Partition function of an Ising spin glass on a Möbius ladder of 8 rungs

Spins σ = ±1 on sites a to p have H = −ΣJσσ′ over 24 bonds.
J = 1: ai, bc, ck, de, dl, fg, hi, lm, mn, no
J = −1: bj, cd, ef, fn, go, jk, kl, op
J = 3: em, hp, ij
J = −3: ab, ap, gh
Bound ln Z at kT = 3.

Bounds are rounded outwards (lower ones down, upper ones up), and the gaps between them come from the printed numbers.

As a trial state, keep only the tree ab, ap, bj, cd, ck, dl, em, fn, gh, hp, ij, jk, lm, mn, no. Correlations multiply along it, with t₁ = tanh(1/3) = 0.3215 and t₃ = tanh(1) = 0.7616, so the other bonds' J⟨σσ⟩ are: ai via bj, t₁t₃²; bc via jk, t₁³; de via lm, t₁²t₃; ef via mn, t₁²t₃; fg via nmldckjbaph, −t₁⁸t₃⁴; go via hpabjkcdlmn, −t₁⁸t₃⁴; hi via pabj, −t₁t₃⁴; kl via cd, t₁³; op via nmldckjba, t₁⁸t₃². Gibbs–Bogoliubov adds (2t₁³ + 2t₁²t₃ + t₁t₃² − t₁t₃⁴ + t₁⁸t₃² − 2t₁⁸t₃⁴)/T to 16 ln 2 + 6 ln cosh(1) + 9 ln cosh(1/3), so ln Z ≥ 14.284. Retuning the tree's correlations gives 14.322, with dl moving most, to 0.46.

If a random tree contains each bond with probability ρ, then H is the mean of tree models with couplings J/ρ, and convexity bounds ln Z from above. With the two trees
ab, ai, cd, ck, de, em, fg, gh, go, hi, hp, ij, lm, mn, no
ab, ap, bc, bj, dl, ef, em, fn, gh, hp, ij, jk, kl, lm, op
equally likely, ln Z ≤ 16 ln 2 + 5 ln cosh(1) + (17/2) ln cosh(2/3) + (1/2) ln cosh(2) + ln cosh(1/3) ≤ 15.740. Weighting all spanning trees by Π|J| makes ρ = |J| times the effective resistance: it runs from about 0.43 on ai to about 0.82 on gh. The unrounded values give 15.833.

Any n sites can hold Σρ ≤ n − 1, and within that limit the best ρ evens out |J|/ρ. Taking the densest part each time, and then contracting it, gives the bonds among a, b, g, h, i, j, p, with Σ|J| = 18 for six tree bonds; then em, with Σ|J| = 3 for one tree bond; then go, op, with Σ|J| = 2 for one tree bond; then the rest, with Σ|J| = 13 for seven tree bonds. So ln Z ≤ 16 ln 2 + 7 ln cosh(1) + ln cosh(2/3) + 7 ln cosh(13/21) ≤ 15.598, whatever the signs.

Splitting Z by the relative signs of some spins merges them into one, which feels the sum of their fields. Each line bounds one branch's ln Z with its own best ρ, after any constant ΣJσσ′/T among the merged spins.
a = h: field −3b − 3g + 2i; 15 ln 2 + 5 ln cosh(1) + 8 ln cosh(7/12) + ln cosh(1/3) ≤ 13.9110
a = −h: field −3b + 3g − 6p; 15 ln 2 + ln cosh(2) + 4 ln cosh(1) + ln cosh(2/3) + 8 ln cosh(7/12) ≤ 14.9551
a = h = o: field −3b − 4g + 2i + n − p; 14 ln 2 + ln cosh(4/3) + 4 ln cosh(1) + 7 ln cosh(13/21) + ln cosh(1/3) ≤ 13.46456
a = h = −o: field −3b − 2g + 2i − n + p; 14 ln 2 + 4 ln cosh(1) + ln cosh(2/3) + 7 ln cosh(13/21) + ln cosh(1/3) ≤ 12.96468
a = −h = o: field −3b + 2g + n − 7p; 14 ln 2 + ln cosh(7/3) + 3 ln cosh(1) + ln cosh(2/3) + 8 ln cosh(7/12) ≤ 14.15271
a = −h = −o: field −3b + 4g − n − 5p; 14 ln 2 + ln cosh(5/3) + ln cosh(4/3) + 3 ln cosh(1) + 8 ln cosh(7/12) ≤ 14.01161
The table sums Z over these branches and those of further splits, giving each its own retuned tree for the lower bound. The spins are picked greedily for the upper bound, in an untimed search. Gaps are relative to ln Z − 16 ln 2, which by enumeration is 3.576.
spins merged | ln Z ≥ | ln Z ≤ | gap | time
ah | 14.358 | 15.257 | 25% | 0.2 s
aho | 14.369 | 15.137 | 21% | 0.3 s
ahof | 14.438 | 15.025 | 16% | 0.5 s
ahofm | 14.469 | 15.004 | 15% | 0.9 s
ahofmd | 14.580 | 14.930 | 9.8% | 1 s
ahofmdb | 14.604 | 14.781 | 4.9% | 2 s
ahofmdbk | 14.661 | 14.687 | 0.73% | 1 s

Of eight rings of 4 bonds, aihp and ghpo are frustrated. Enumeration gives the levels −30 (×4), −28 (×18), −26 (×30), −24 (×68), … and ln Z = 14.666. Bethe's choice ρ = 1 gives 14.675. At other temperatures, without branching, ln Z is bounded as follows.
T | tree ≥ | exact | reweighted ≤
12 | 11.30 | 11.34 | 11.41
6 | 11.94 | 12.06 | 12.32
3/2 | 22.12 | 22.64 | 25.46
3/4 | 41.39 | 41.69 | 48.75